Band minimum with anisotropic spin–orbit coupling, in a rectangular lattice with plane group p2gg

A spin-½ particle in the infinite plane has H = p² + p₁σy − 0.5 p₂σx + V, where p₁ and p₂ are the components of −i∇ along ∇x and across it (on the side of ∇y), and

V = 0.6 C₁ − 0.6 C₂ − 0.5 C₃
C₁ = cos x cos y
C₂ = cos 2x
C₃ = sin 2x sin y

The coordinates are the phases bᵢ·r of the cell's reciprocal basis, so ∇² = ∂x² + 2∂y², with energies in units of ħ²b₁²/2m. Reciprocal vectors G = (h, j) have integer entries, and |G|² = h² + 2j². Bound its least energy E₁ over all Bloch vectors.

Bounds are rounded outwards (lower ones down, upper ones up), and squared distances are rounded up. Percentages come from the printed numbers.

Term by term V ≥ −(0.6×1 + 0.6×1 + 0.5×1) = −1.7, and subdividing the cell proves V ≥ v = −1.21. First bound E₀, the least energy of p² + V, whose eigenfunction is positive and so fully symmetric.

function | t = p² | mean square
f₁ = 1 | 0 | 1
f₂ = cos x cos y | 3 | 1/4
f₃ = cos 2x | 4 | 1/2
f₄ = sin 2x sin y | 6 | 1/4
f₅ = cos 3x cos y | 11 | 1/4
f₆ = cos 4x | 16 | 1/2
f₇ = sin 4x sin y | 18 | 1/4

C₁f₁ = f₂
C₂f₁ = f₃
C₃f₁ = f₄
Vf₁ = 0.6 f₂ − 0.6 f₃ − 0.5 f₄
C₁f₃ = (1/2) f₂ + (1/2) f₅
C₂f₃ = (1/2) f₁ + (1/2) f₆
C₃f₃ = (1/2) f₇
Vf₃ = −0.3 f₁ + 0.3 f₂ + 0.3 f₅ − 0.3 f₆ − 0.25 f₇

Orthogonal to f₁ and f₃, p² + V ≥ t + v ≥ 3 − 1.21 = 1.79. So E = −0.112 is a lower bound if the Schur complement of p² + V − E on f₁ and f₃ is nonnegative. Each other function lowers that by at most the product of its couplings over t + v − E, which leaves [[a, b], [b, c]], with
a = 0.112 − 0.09/1.902 − 0.0625/4.902 ≥ 0.0519
c = 2.056 − 0.0225/1.902 − 0.0225/9.902 − 0.045/14.902 − 0.015625/16.902 ≥ 2.0379
|b| = |−0.3 − 0.045/1.902| ≤ 0.3237
As a > 0 and ac ≥ b², E₀ ≥ −0.112. From above, f₁ + u f₃ has energy (−0.6 u + 2 u²)/(1 + 0.5 u²), and u = 0.15 gives E₀ ≤ −0.044. More functions give −0.0921 ≤ E₀ ≤ −0.0920.

Without V the least energy is min [p² − |p|] = −0.25, so E₁ ≥ −1.460. Multiplying the minimizing spinor plane wave by that eigenfunction gives E₁ ≤ E₀ − 0.25 ≤ −0.342. Completing squares, H = (p₁ + 0.5σy)² + (p₂ − 0.25σx)² − 0.3125 + V. A gauge field, even a matrix one, can't bring the kinetic energy below that of the spinor's modulus, so this diamagnetic inequality gives E₁ ≥ E₀ − 0.3125 ≥ −0.405. Or give a share s of p² to the spin terms and the rest to V, and add the two parts' least energies. These rows include the best of s = 0.1, 0.2, …, 0.9:

s | spin part ≥ | lattice part ≥ | E₁ ≥
0.4 | −0.625 | −0.159 | −0.784
0.6 | −0.417 | −0.240 | −0.657
0.8 | −0.313 | −0.437 | −0.750

V's symmetries, with the spin turned to match, and time reversal leave 1/4 of the zone, a quadrilateral with corners Γ = (0, 0), X = (1/2, 0), Y = (0, 1/2) and S = (1/2, 1/2). Keep 86 spinor waves, and use H ≥ p² − |p| − 1.21 on the rest, with |p| ≥ |G| − max |k|, in a Schur complement at energy 0.8, to get a lower matrix. Cut the domain into cells, and let μ be the lower matrix's least eigenvalue at k, which is at most the lowest band there. For any point c, μ − |k − c|² is concave in k, so its least value at the corners bounds the whole cell. With rounded entries, eight triangles give E₁ ≥ −0.347:

corners | μ there | c | squared distance to c | least difference
Γ, Y, S | −0.122, −0.005, 0.008 | (0.21, 0.21) | 0.133, 0.213, 0.253 | −0.255
Γ, (1/4, 0), (1/4, 1/4) | −0.122, −0.289, −0.225 | (0.25, 0.06) | 0.070, 0.008, 0.073 | −0.298
(1/4, 0), (3/8, 1/8), (1/4, 1/4) | −0.289, −0.311, −0.225 | (0.34, 0.09) | 0.025, 0.004, 0.060 | −0.315
(1/4, 0), X, (3/8, 1/8) | −0.289, −0.345, −0.311 | (0.48, 0.02) | 0.054, 0.002, 0.034 | −0.347
(1/4, 1/4), (3/8, 1/8), (1/2, 1/4) | −0.225, −0.311, −0.257 | (3/8, 1/8) | 0.047, 0, 0.047 | −0.311
(1/4, 1/4), (1/2, 1/4), S | −0.225, −0.257, 0.008 | (0.44, 0.25) | 0.037, 0.004, 0.129 | −0.262
(3/8, 1/8), X, (1/2, 1/8) | −0.311, −0.345, −0.323 | (0.49, 0.02) | 0.036, 0.001, 0.023 | −0.347
(3/8, 1/8), (1/2, 1/8), (1/2, 1/4) | −0.311, −0.323, −0.257 | (0.49, 0.12) | 0.014, 0.001, 0.034 | −0.325

Ritz's value at X gives E₁ ≤ −0.344789. The slack is the distance to the best upper bound, as a share of E₀ − E₁ ≈ 0.253. Now bisect the worst cell repeatedly, each half keeping its parent's bound if that is better. Here the corner values and distances aren't rounded.

method | E₁ ≥ | slack | time
diamagnetic | −0.405 | 24% | –
sharing, s = 0.6 | −0.657 | 123% | –
two triangles | −0.357 | 4.8% | 13 ms
eight triangles | −0.34573 | 0.37% | 71 ms
30 triangles | −0.344826 | 0.015% | 0.3 s

So −0.344826 ≤ E₁ ≤ −0.344789. At Γ the band is at least −0.122, so the minimum isn't there. The spin terms gain between 1.01 and 1.02 times what they do without V. At other couplings:

spin–orbit terms times | E₀ − E₁ | without V | a near-best k
0.5 | [0.063, 0.064] | 0.063 | (0.25, 0)
1 | [0.252, 0.253] | 0.250 | (0.50, 0)
1.5 | [0.568, 0.569] | 0.563 | (0.25, 0)